A donor in an oblate valley

The masses along x, y and z are 1, 1 and 0.5. In effective atomic units H = ½p_x² + ½p_y² + p_z² − 1/r. Enclose E, the lowest level with L_z = m = 1 and odd parity under z → −z, in the 3D continuum.

Bounds are rounded outwards (lower ones down, upper ones up). Gaps and percentages come from the printed numbers.

Lowering every inverse mass to 1 leaves a Coulomb level with n = 3, so E ≥ −1/(2·1·3²) ≥ −0.05556. The kinetic energy contains ½(p_x² + p_y² + p_z²) and ½p_z². Each can take part of the charge, as a Coulomb problem in 3 and 1 dimensions with n ≥ 3 and 1. Shares in the ratio 9 : 1 give E ≥ −1/20 ≥ −0.05000. From above, the trial function r² e^(−λr) with nℓ = 3d has ⟨H⟩ = (5/7)λ² − (1/3)λ, and λ = 0.23 gives E ≤ −0.03888.

To prove E ≥ ε, show that H − ε has no negative eigenvalue. For a share t of the kinetic energy, write H − ε = [t(p² + λ²)/2 − 1/r] + W. The bracket is diagonal in the Sturmians, which are Coulomb functions with the common exponent λ and ⟨1/r⟩ = 1. Its entries are tλn − 1, with n = radial nodes + ℓ + 1, so only the first few are negative. W is a sum of squares ‖Xψ‖². Projecting each Xψ on a few Sturmians can only lower it, and leaves a finite matrix (Bazley–Fox).

Take t = 1, λ = 0.29 and ε = −0.04206, so that W = 0.5p_z² + 0.00001. Drop the last term, which is positive. Let c₁ to c₉ be ψ's coefficients on (nℓ) = 3d, 4d, 5d, 5g, 6d, 6g, 7d, 7g, 7i. The bracket is nonnegative on all others, and on these it gives
  −0.13c₁² + 0.16c₂² + 0.45c₃² + 0.45c₄² + 0.74c₅² + 0.74c₆² + 1.03c₇² + 1.03c₈² + 1.03c₉².
Projected on n ≤ 6, the term in p_z² adds
  0.1856(c₁ + (31√6/192)c₂ − 0.03410c₃ − 0.6960c₄ − (√14/56)c₅ − (5√35/112)c₆ − (√14/112)c₇ − 0.1032c₈)²
  + 0.2107(c₂ + 0.4656c₃ + (2√21/217)c₄ − (8√21/217)c₅ − 0.6678c₆ − (4√21/217)c₇ − 0.2610c₈)²
  + 0.2165(c₃ + (√6/27)c₄ + (5√6/36)c₅ + (√15/81)c₆ − (2√6/27)c₇ − 0.5607c₈)²
  + 0.2417(c₄ + (√10/30)c₆ − (2√55/165)c₈ − (√77/11)c₉)²
  + 0.1554(c₅ + (2√10/45)c₆ + (2/3)c₇ + (2√55/45)c₈)²
  + 0.09398(c₆ + (√22/11)c₈ + 0.2162c₉)²
  + 0.07250(c₇)²
  + 0.07250(c₈)²
  + 0.07250(c₉)².
The sum has the diagonal 0.0556, 0.400, 0.712, 0.784, 0.927, 0.947, 1.18, 1.22, 1.26. Eliminating c₉ down to c₁ gives the pivots 1.26, 1.22, 1.18, 0.941, 0.917, 0.751, 0.686, 0.358, 0.022. With no negative pivots, E ≥ −0.04206.

Now every square is projected on n ≤ N + 1 and ℓ ≤ max ℓ + 1. The upper bound is Rayleigh–Ritz's on n ≤ N, with its own λ, and both are checked in interval arithmetic.
N | max ℓ | functions | λ | t | lower | upper | gap/binding | seconds, given λ
3 | 2 | 1 | 0.3 | 0.9 | −0.04099 | −0.0386 | 0.059 | 0.08
4 | 3 | 2 | 0.25 | 0.99997 | −0.04085 | −0.0388 | 0.051 | 0.07
5 | 4 | 4 | 0.35 | 0.65 | −0.040384 | −0.040237 | 0.0036 | 0.07
7 | 6 | 9 | 0.35 | 0.65 | −0.0403289 | −0.0403181 | 2.7e-4 | 0.07
9 | 8 | 16 | 0.4 | 0.5 | −0.04032414 | −0.04032334 | 2.0e-5 | 0.07
12 | 11 | 30 | 0.4 | 0.5 | −0.040323693 | −0.040323571 | 3.0e-6 | 0.1
16 | 12 | 54 | 0.5 | 0.32 | −0.0403236042 | −0.0403235983 | 1.5e-7 | 0.1
The binding energy obeys 0.0403235983 ≤ −E ≤ 0.0403236042, and relative gaps use its lower end. The earlier lower bounds fall short of the best upper one by 38% (heaviest mass), 24% (split charge) and 4.3% (the worked projection).

At N = 9 and ε = −0.04032414, W = 0.25(p_x² + p_y²) + 0.75p_z² + 0.00032414. Without the term in p_x² + p_y², the bound is −0.056; without p_z², the bound is −0.074.

Keeping only the lowest angular momenta, at N = 9 and the same λ, with t searched afresh:
max ℓ | its weight in ψ at N = 16 (uncertified) | lower | upper
2 | 0.9648 | −0.0418 | −0.0388
4 | 0.0343 | −0.040361 | −0.040264
6 | 8.8e-4 | −0.0403250 | −0.0403216

The best Ritz function's moments (uncertified), with the first trial's in brackets, are ⟨1/r⟩ ≈ 0.0806 (0.0767), ⟨x² + y²⟩ ≈ 111 (151), ⟨z²⟩ ≈ 130 (113), ⟨p_x² + p_y²⟩ ≈ 0.0406 (0.0302) and ⟨p_z²⟩ ≈ 0.0200 (0.0227).

Varying the mass along z:
mass along z | binding at least | at most
0.15 | 0.020688 | 0.020689
0.35 | 0.033573 | 0.033574
0.5 | 0.040323 | 0.040324
0.7 | 0.047386 | 0.047388

The sector's lowest level of H + gp_z² is concave in g, and its slope is the mean ⟨p_z²⟩. So the chords between lower bounds at ±g and E ≤ −0.0403235983 enclose that mean.
g | lower at g | lower at −g | mean ≥ | ≤
0.3 | −0.0352827446 | −0.0478316665 | 0.0168 | 0.0251
0.03 | −0.0397348117 | −0.0409358001 | 0.01962 | 0.02041
0.003 | −0.0402636971 | −0.0403837452 | 0.019967 | 0.020049